CO₃²⁹⁺ as an irregular cluster: a lower bound from the local energy of a combination of Slater functions

An electron moves around these fixed nuclei, with positions (x, y, z) in bohr:
  1: charge 6 at (−0.14, −0.19, −0.06)
  2: charge 8 at (−0.12, 0.04, 0.1)
  3: charge 8 at (0.19, −0.1, 0.02)
  4: charge 8 at (−0.01, 0.13, −0.1)
E is the ground-state energy. In atomic units, without the constant repulsion between the nuclei, H = −∇²/2 + V, where V is the sum over the nuclei of −(charge)/(distance from the nucleus). Write Δ for ∇².
A variational calculation with many Gaussians gives E ≈ −119.6 (computed). The task is to prove a lower bound without a basis set.

Terms that are alike share a coefficient, and are written as sums:
  Σ is over all the nuclei
  Σ_A is over nucleus 1
  Σ_C is over nucleus 3
  Σ_K is over the pair (2, 4), 0.25 apart
  Σ_L is over the pair (1, 2), 0.28 apart
  Σ_M is over the pair (1, 3), 0.35 apart
  Σ_N is over the pair (1, 4), 0.35 apart
  Σ_O is over the pair (2, 3), 0.35 apart
  Σ_P is over the pair (3, 4), 0.33 apart
  Σ_T is over the triple (1, 2, 4)
  Σ_U is over the triple (2, 3, 4)
Inside a sum, a, b and d are the electron's distances from the first, second and third nucleus. So |∇a| = 1 and Δa = 2/a, and c = ∇a·∇b is the cosine of the angle between the directions to the two nuclei. Also r² = x² + y² + z².

For a positive function P, which may have cusps but no kink across a surface, the local energy of φ = P is
  W = Hφ/φ = V − ΔP/(2P).
For any state ψ, integration by parts gives ⟨ψ|H − W|ψ⟩ = ∫|∇ψ − ψ∇φ/φ|²/2 ≥ 0, so E ≥ inf W (Barta's inequality). If P is a linear combination of fixed functions, W ≥ a given bound is one linear constraint on the coefficients for each point, so the best bound comes from linear programs, and needs no integrals. Only a few constraints are active. Adding a multiple of f to P changes W at the rate ((V − W)f − Δf/2)/P. The sum of these rates, weighted by the active constraints' Lagrange multipliers, is the rate at which the best bound starts to change, so it gives the coefficient's sign. The exception is an f that outgrows P far away, as a negative coefficient would then make P negative. Limits are for ε → 0⁺. Where W diverges, the constraint is that its leading coefficient is not negative, and the rates are those of that coefficient. The rates use the printed coefficients. Multipliers and optimized values are only computed. The multipliers add up to 1, apart from those where W diverges, and negligible ones are left out. “Proved” means that P > 0 and W ≥ the bound were verified for all configurations by interval arithmetic on boxes, with 1/r as a coordinate far away, and with each pole bounded through its coefficient. Proved bounds are rounded down, and the gaps and their percentages come from the bounds and E as printed.

Far away, W tends to −k²/2 if P falls off as exp(−kr), so the bound can only approach E if k ≤ √(−2E) ≈ 15.5. Start with equal orbitals on all the nuclei, P = Σ(exp(−14a)). At a nucleus, W has a pole with coefficient 14/P minus the charge. For one nucleus of each kind:
  nucleus 1: P ≈ 1.035, coefficient 7.527
  nucleus 2: P ≈ 1.059, coefficient 5.220
  nucleus 3: P ≈ 1.025, coefficient 5.659
  nucleus 4: P ≈ 1.050, coefficient 5.333
No pole is negative, and E ≥ −180 is proved, which leaves a gap of 60 to the computed E. W is lowest at (0, −0.03, −0.01), 0.18 from nuclei 2 and 4, which is constraint (1).

Each new term comes from a scan of simple ones, with exponents and constants sized from the variational calculation. Every candidate in turn is added, with all the coefficients roughly optimized, and is set aside if that fails or makes them very large. One of the rest is picked by how close its bound comes to the computed E, with a penalty for a long formula. The other candidates shown are sampled afterwards, favouring those that gain, but leaving out any that beat it or nearly tie. Pairs of the candidates shown are tried too, though some may be skipped. A pair is kept only if it looks clearly better than those tried that include the term picked and have no tiny coefficient. The search also tries dropping a term that it added earlier. These tries are reported only when they are adopted.

Round 1. About 210 candidates are tried for a term βf, including these:
  f = Σ_N(exp(−7a − 7b)/(a + b)), Δf = Σ_N((−14/(a(a + b)) − 14/(b(a + b)) + 98(1 + c)/(a + b) − 2/(a(a + b)²) − 2/(b(a + b)²) + 28(1 + c)/(a + b)² + 4(1 + c)/(a + b)³) exp(−7a − 7b)).
  f = Σ_U((a + b + d) exp(−4.7a − 4.7b − 4.7d)).
  f = Σ_P((a² − b²) exp(−20a)), Δf = Σ_P((−120a + 40b²/a + 400a² − 400b² + 80bc) exp(−20a)).
  f = Σ_N(b² exp(−14a)), Δf = Σ_N((6 − 28b²/a + 196b² − 56bc) exp(−14a)). It outgrows P far away, so β ≥ 0.
  f = x² exp(−20√(0.02 + r²)), Δf = (2 + 400r²x²/(0.02 + r²) + 20r²x²/((0.02 + r²)√(0.02 + r²)) − 140x²/√(0.02 + r²)) exp(−20√(0.02 + r²)).
With all the coefficients optimized again:
  f | rate at (1) | best β | bound
  Σ_N(exp(−7a − 7b)/(a + b)) | 40 | 2.9 | −170
  Σ_U((a + b + d) exp(−4.7a − 4.7b − 4.7d)) | 10 | 22 | −141
  Σ_P((a² − b²) exp(−20a)) | 0.67 | 4.5 | −178
  Σ_N(b² exp(−14a)) | −1.0 | no gain (meaning under about 1% of what is left to gain)
  x² exp(−20√(0.02 + r²)) | −0.21 | −13 | −178
Keep Σ_U((a + b + d) exp(−4.7a − 4.7b − 4.7d)), so that P = Σ(exp(−14a)) + β Σ_U((a + b + d) exp(−4.7a − 4.7b − 4.7d)).
With β = 22, E ≥ −142 is proved, which leaves a gap of 22.
At the optimum, the active constraints are:
  (1) (−0.13, −0.09, 0), 0.12 from nucleus 1: multiplier 0.68
  (2) (−0.092, 0.031, 0.051), 0.057 from nucleus 2: multiplier 0.32

Round 2. About 210 candidates are tried for a term γf, including these:
  f = Σ_T(exp(−4.7a − 4.7b − 4.7d)).
  f = Σ_N(exp(−7a − 7b)/(a + b)).
  f = Σ_M(exp(−11.2a − 2.8b)), Δf = Σ_M((−22.4/a − 5.6/b + 7.84(17 + 8c)) exp(−11.2a − 2.8b)).
  f = z² exp(−20√(0.02 + r²)), Δf = (2 + 400r²z²/(0.02 + r²) + 20r²z²/((0.02 + r²)√(0.02 + r²)) − 140z²/√(0.02 + r²)) exp(−20√(0.02 + r²)).
  f = Σ_U(exp(−4.7a − 4.7b − 4.7d)).
With all the coefficients optimized again:
  f | rates at (1), (2) | weighted sum | best γ | bound
  Σ_T(exp(−4.7a − 4.7b − 4.7d)) | 5.9, 2.1 | 4.7 | 4.6 | −131.1
  Σ_N(exp(−7a − 7b)/(a + b)) | 13, −5.3 | 7.1 | 0.072 | −140.7
  Σ_M(exp(−11.2a − 2.8b)) | 3.7, −1.9 | 1.9 | no gain
  z² exp(−20√(0.02 + r²)) | −0.018, −0.0091 | −0.015 | −150 | −138.6
  Σ_U(exp(−4.7a − 4.7b − 4.7d)) | −0.22, 1.2 | 0.23 | no gain
Keep Σ_T(exp(−4.7a − 4.7b − 4.7d)), so that P = Σ(exp(−14a)) + β Σ_U((a + b + d) exp(−4.7a − 4.7b − 4.7d)) + γ Σ_T(exp(−4.7a − 4.7b − 4.7d)).
With γ = 5 and β = 14.5, E ≥ −131.2 is proved, which leaves a gap of 12.
At the optimum, the active constraints are:
  (1) (0.01, 0.09, −0.05), 0.067 from nucleus 4: multiplier 0.69
  (2) (0.08, −0.09, 0), 0.11 from nucleus 3: multiplier 0.31

Round 3. About 210 candidates are tried for a term δf, including these:
  f = Σ_M((b − a) exp(−14b)), Δf = Σ_M((−2/a + 2/b − 56 + 28a/b − 196a + 196b + 28c) exp(−14b)).
  f = Σ_L(exp(−7a − 7b)/(a + b)), Δf = Σ_L((−14/(a(a + b)) − 14/(b(a + b)) + 98(1 + c)/(a + b) − 2/(a(a + b)²) − 2/(b(a + b)²) + 28(1 + c)/(a + b)² + 4(1 + c)/(a + b)³) exp(−7a − 7b)).
  f = y² exp(−14√(0.02 + r²))/(0.02 + r²), Δf = (2/(0.02 + r²) − 98y²/((0.02 + r²)√(0.02 + r²)) − 14y²/(0.02 + r²)² + 196r²y²/(0.02 + r²)² + 70r²y²/((0.02 + r²)²√(0.02 + r²)) + 8r²y²/(0.02 + r²)³) exp(−14√(0.02 + r²)).
  f = Σ_K((a − b) exp(−14a)), Δf = Σ_K((2/a − 2/b − 56 + 28b/a + 196a − 196b + 28c) exp(−14a)).
  f = Σ_N((a² − b²) exp(−20a)), Δf = Σ_N((−120a + 40b²/a + 400a² − 400b² + 80bc) exp(−20a)).
  f = Σ_P(ab exp(−7a − 7b)), Δf = Σ_P((2a/b + 2b/a − 14a(2 + c) − 14b(2 + c) + 2c + 98ab(1 + c)) exp(−7a − 7b)). It outgrows P far away, so δ ≥ 0.
  f = Σ_A(exp(−20a)), Δf = Σ_A((400 − 40/a) exp(−20a)).
With all the coefficients optimized again:
  f | rates at (1), (2) | weighted sum | best δ | bound
  Σ_M((b − a) exp(−14b)) | 0.24, 4.9 | 1.7 | 1.2 | −129.8
  Σ_L(exp(−7a − 7b)/(a + b)) | −4.5, −4.5 | −4.5 | −0.076 | −130.9
  y² exp(−14√(0.02 + r²))/(0.02 + r²) | 2.6, 2.9 | 2.7 | no gain
  Σ_K((a − b) exp(−14a)) | 0.67, 0.19 | 0.52 | 0.20 | −130.9
  Σ_N((a² − b²) exp(−20a)) | −0.0084, 0.076 | 0.018 | no gain
  Σ_P(ab exp(−7a − 7b)) | −0.15, 0.016 | −0.099 | no gain
  Σ_A(exp(−20a)) | −0.26, −1.1 | −0.52 | −0.48 | −130.8
Keep Σ_M((b − a) exp(−14b)), so that P = Σ(exp(−14a)) + β Σ_U((a + b + d) exp(−4.7a − 4.7b − 4.7d)) + γ Σ_T(exp(−4.7a − 4.7b − 4.7d)) + δ Σ_M((b − a) exp(−14b)).
With δ = 1, γ = 6 and β = 12, E ≥ −130.1 is proved, which leaves a gap of 11.

Round 4. So far k = 14. Try other values in P = Σ(exp(−ka)) + β Σ_U((a + b + d) exp(−ka/3 − kb/3 − kd/3)) + γ Σ_T(exp(−ka/3 − kb/3 − kd/3)) + δ Σ_M((b − a) exp(−kb)), with k/3 rounded up to two digits, optimizing the coefficients for each:
  k = 11: −141.3
  k = 12: −137.5
  k = 13: −133.0
  k = 14: −129.8
  k = 15: −130.8
So k stays at 14.

Round 5. About 210 candidates are tried for a term ηf, including these:
  f = Σ_O((a² − b²) exp(−20a)), Δf = Σ_O((−120a + 40b²/a + 400a² − 400b² + 80bc) exp(−20a)).
  f = Σ_C(a² exp(−20a)), Δf = Σ_C((6 − 120a + 400a²) exp(−20a)).
  f = Σ_U(exp(−4.7a − 4.7b − 4.7d)).
  f = Σ_K(exp(−7a − 7b)), Δf = Σ_K((−14/a − 14/b + 98 + 98c) exp(−7a − 7b)).
With all the coefficients optimized again:
  f | best η | bound
  Σ_O((a² − b²) exp(−20a)) | 0.90 | −129.7
  Σ_C(a² exp(−20a)) | −15 | −129.6
  Σ_U(exp(−4.7a − 4.7b − 4.7d)) | 1.3 | −128.6
  Σ_K(exp(−7a − 7b)) | 0.55 | −128.8
Keep Σ_U(exp(−4.7a − 4.7b − 4.7d)), so that P = Σ(exp(−14a)) + β Σ_U((a + b + d) exp(−4.7a − 4.7b − 4.7d)) + γ Σ_T(exp(−4.7a − 4.7b − 4.7d)) + δ Σ_M((b − a) exp(−14b)) + η Σ_U(exp(−4.7a − 4.7b − 4.7d)).
With η = 1, δ = 1.1, γ = 6 and β = 11.6, E ≥ −128.8 is proved, which leaves a gap of 9.2.

Round 6. About 210 candidates are tried for a term ζf, including these:
  f = Σ_M((a − b) exp(−14a)), Δf = Σ_M((2/a − 2/b − 56 + 28b/a + 196a − 196b + 28c) exp(−14a)).
  f = Σ_N((a − b)² exp(−7a − 7b)), Δf = Σ_N((4(a − b)/a − 14(a − b)²/a − 4(a − b)/b − 14(a − b)²/b + 4(1 − c) + 98(1 + c)(a − b)²) exp(−7a − 7b)).
  f = Σ_O(exp(−14b)/(0.5 + a)), Δf = Σ_O((−28/(b(0.5 + a)) + 196/(0.5 + a) − 2/(a(0.5 + a)²) + 28c/(0.5 + a)² + 2/(0.5 + a)³) exp(−14b)).
  f = Σ_O(exp(−14b)/(0.2 + a)), Δf = Σ_O((−28/(b(0.2 + a)) + 196/(0.2 + a) − 2/(a(0.2 + a)²) + 28c/(0.2 + a)² + 2/(0.2 + a)³) exp(−14b)).
  f = Σ_C(a³ exp(−14a)), Δf = Σ_C((12a − 112a² + 196a³) exp(−14a)). It outgrows P far away, so ζ ≥ 0.
With all the coefficients optimized again:
  f | best ζ | bound
  Σ_M((a − b) exp(−14a)) | 1.6 | −126.6
  Σ_N((a − b)² exp(−7a − 7b)) | no gain
  Σ_O(exp(−14b)/(0.5 + a)) | 0.29 | −128.5
  Σ_O(exp(−14b)/(0.2 + a)) | no gain
  Σ_C(a³ exp(−14a)) | 46 | −128.4
Keep Σ_M((a − b) exp(−14a)), so that P = Σ(exp(−14a)) + β Σ_U((a + b + d) exp(−4.7a − 4.7b − 4.7d)) + γ Σ_T(exp(−4.7a − 4.7b − 4.7d)) + δ Σ_M((b − a) exp(−14b)) + η Σ_U(exp(−4.7a − 4.7b − 4.7d)) + ζ Σ_M((a − b) exp(−14a)).
With ζ = 1.6, η = 2.5, δ = 1, γ = 5 and β = 9, E ≥ −126.8 is proved, which leaves a gap of 7.2.

So far, P = Σ(exp(−14a)) + 9 Σ_U((a + b + d) exp(−4.7a − 4.7b − 4.7d)) + 5 Σ_T(exp(−4.7a − 4.7b − 4.7d)) + Σ_M((b − a) exp(−14b)) + 2.5 Σ_U(exp(−4.7a − 4.7b − 4.7d)) + 1.6 Σ_M((a − b) exp(−14a))
gives E ≥ −126.8. The gap is 6.0% of the binding energy, −E.

The search went further. Those steps are left out, as each gained little or was not proved, but they did lead to a better bound. The best one proved is E ≥ −126, which leaves a gap of 6.4, and comes from
  P = Σ(exp(−14a)) + 9 Σ_U((a + b + d) exp(−4.7a − 4.7b − 4.7d)) + 5 Σ_T(exp(−4.7a − 4.7b − 4.7d)) + Σ_M((b − a) exp(−14b)) + 2.3 Σ_U(exp(−4.7a − 4.7b − 4.7d)) + 1.5 Σ_M((a − b) exp(−14a)) − 0.7 Σ_N(exp(−7a − 7b)).